Bounds on the addition energy of a 2×5 ladder in the Hubbard model

The 10 sites have one orbital each, and the 13 bonds are 1–2–3–4–5, 6–7–8–9–10, 1–6, 2–7, 3–8, 4–9 and 5–10. The Hamiltonian is H = −t Σ hᵢⱼ + U Σ nᵢ↑nᵢ↓, where hᵢⱼ = Σσ (c†ᵢσ cⱼσ + h.c.) hops along a bond. Here t = 1 and U = 4, so energies are in units of t.

E(N) is the lowest energy of this finite lattice model with N electrons and any spin. We bound Δ = E(10) + E(8) − 2E(9).

Bounds are rounded outwards (lower ones down, upper ones up). Differences and percentages come from the printed numbers.

The one-electron levels are ±2.732, ±2, ±1, ±0.732 and 0 (twice), so nine free electrons leave an open shell, with one in the two orbitals at 0.

energy | N = 8 | N = 9 | N = 10 | second difference
free electrons | −12.928 | −12.928 | −12.928 | 0.000
least interaction energy | 0 | 0 | 0 | 0
best determinant found (upper bounds) | −7.242 | −6.218 | −5.562 | −0.368
Lanczos vector (upper bounds) | −8.541 | −7.442 | −6.408 | −0.065

The Lanczos vectors have spins 0, 1/2 and 0. To prove Δ < 0, a lower bound on E(9) must exceed the mean of its neighbours' upper bounds, −7.4745. For each N we minimize ⟨H⟩ over moments for which ⟨A†B⟩ is a positive semidefinite matrix and ⟨A†(Σnᵢ − N)⟩ = 0, averaging over the four permutations of the sites that preserve H, and verify the dual solution in interval arithmetic. For N = 9 every multiplet has a member with total Sᶻ = ½, so that is fixed too. Rung 0 draws A and B from 1, cᵢσ, nᵢ, nᵢ↑nᵢ↓, cᵢ↑cᵢ↓ and the spins Sᵢ, and each later rung adds a family, all together with adjoints, spin-rotated images and i ↔ j.

rung | added | most moments | seconds | E(8) ≥ | E(9) ≥ | E(10) ≥ | Δ ≥ | Δ ≤
0 | – | 183 | 0.2 | −12.929 | −12.929 | −12.929 | −10.974 | 10.909
1 | nᵢ↓cᵢ↑ on the 10 sites | 259 | 0.2 | −9.906 | −8.986 | −7.598 | −2.620 | 3.023
2 | Sᶻᵢcⱼ↑ + S⁻ᵢcⱼ↓ on the 13 bonds | 645 | 0.7 | −9.190 | −8.301 | −6.940 | −1.246 | 1.653
3 | Sᶻᵢcₖ↑ + S⁻ᵢcₖ↓ on the 14 pairs i, k two bonds apart | 1378 | 3.7 | −8.965 | −8.072 | −6.734 | −0.815 | 1.195
4 | nᵢcⱼ↑ on the 13 bonds | 2208 | 12 | −8.925 | −8.029 | −6.722 | −0.763 | 1.109
5 | c†c and cc on all 45 pairs (the D, Q and G conditions) | 3761 | 54 | −8.880 | −7.948 | −6.640 | −0.636 | 0.947

No rung decides the sign of Δ, which the trial states put at −0.065. The last brackets on the three energies are 0.339, 0.506 and 0.232 wide, which makes that on Δ 1.583 wide, or 2435% of the trial states' |Δ|.

Rung 4 gives these bounds when it is told less about the sector. With only the mean number fixed, it admits an equal mixture of 8 and 10 electrons, so no list of operators could prove Δ < 0.

rung 4 with | E(8) ≥ | E(9) ≥ | E(10) ≥ | Δ ≥ | Δ ≤
no condition on Sᶻ | −8.925 | −8.064 | −6.722 | −0.763 | 1.179
only ⟨Σnᵢ⟩ = N | −8.925 | −8.064 | −6.722 | −0.763 | 1.179

These are some of the last rung's uncertified moments, with the symmetry-averaged trial states' in brackets.

moment | N = 8 | N = 9 | N = 10
⟨n₁⟩ | 0.806 (0.810) | 0.914 (0.905) | 1.000 (1.000)
⟨n₂⟩ | 0.783 (0.772) | 0.893 (0.891) | 1.000 (1.000)
⟨n₃⟩ | 0.822 (0.836) | 0.887 (0.910) | 1.000 (1.000)
Σ⟨nᵢ↑nᵢ↓⟩ | 0.554 (0.662) | 0.678 (0.825) | 0.952 (0.984)

Around other electron numbers, rung 4 gives:

N | E(N) ≥ | E(N) ≤ | Δ ≥ | trial Δ | Δ ≤
5 | −9.131 | −9.036 | – | – | –
6 | −9.511 | −9.240 | −0.015 | 0.464 | 1.006
7 | −9.364 | −8.980 | −0.476 | 0.179 | 0.947
8 | −8.925 | −8.541 | −0.311 | 0.660 | 1.428
9 | −8.029 | −7.442 | −0.763 | −0.065 | 1.109
10 | −6.722 | −6.408 | 0.758 | 1.932 | 2.560
11 | −4.029 | −3.442 | −0.763 | −0.065 | 1.109
12 | −0.925 | −0.541 | −0.311 | 0.660 | 1.428
13 | 2.636 | 3.020 | – | – | –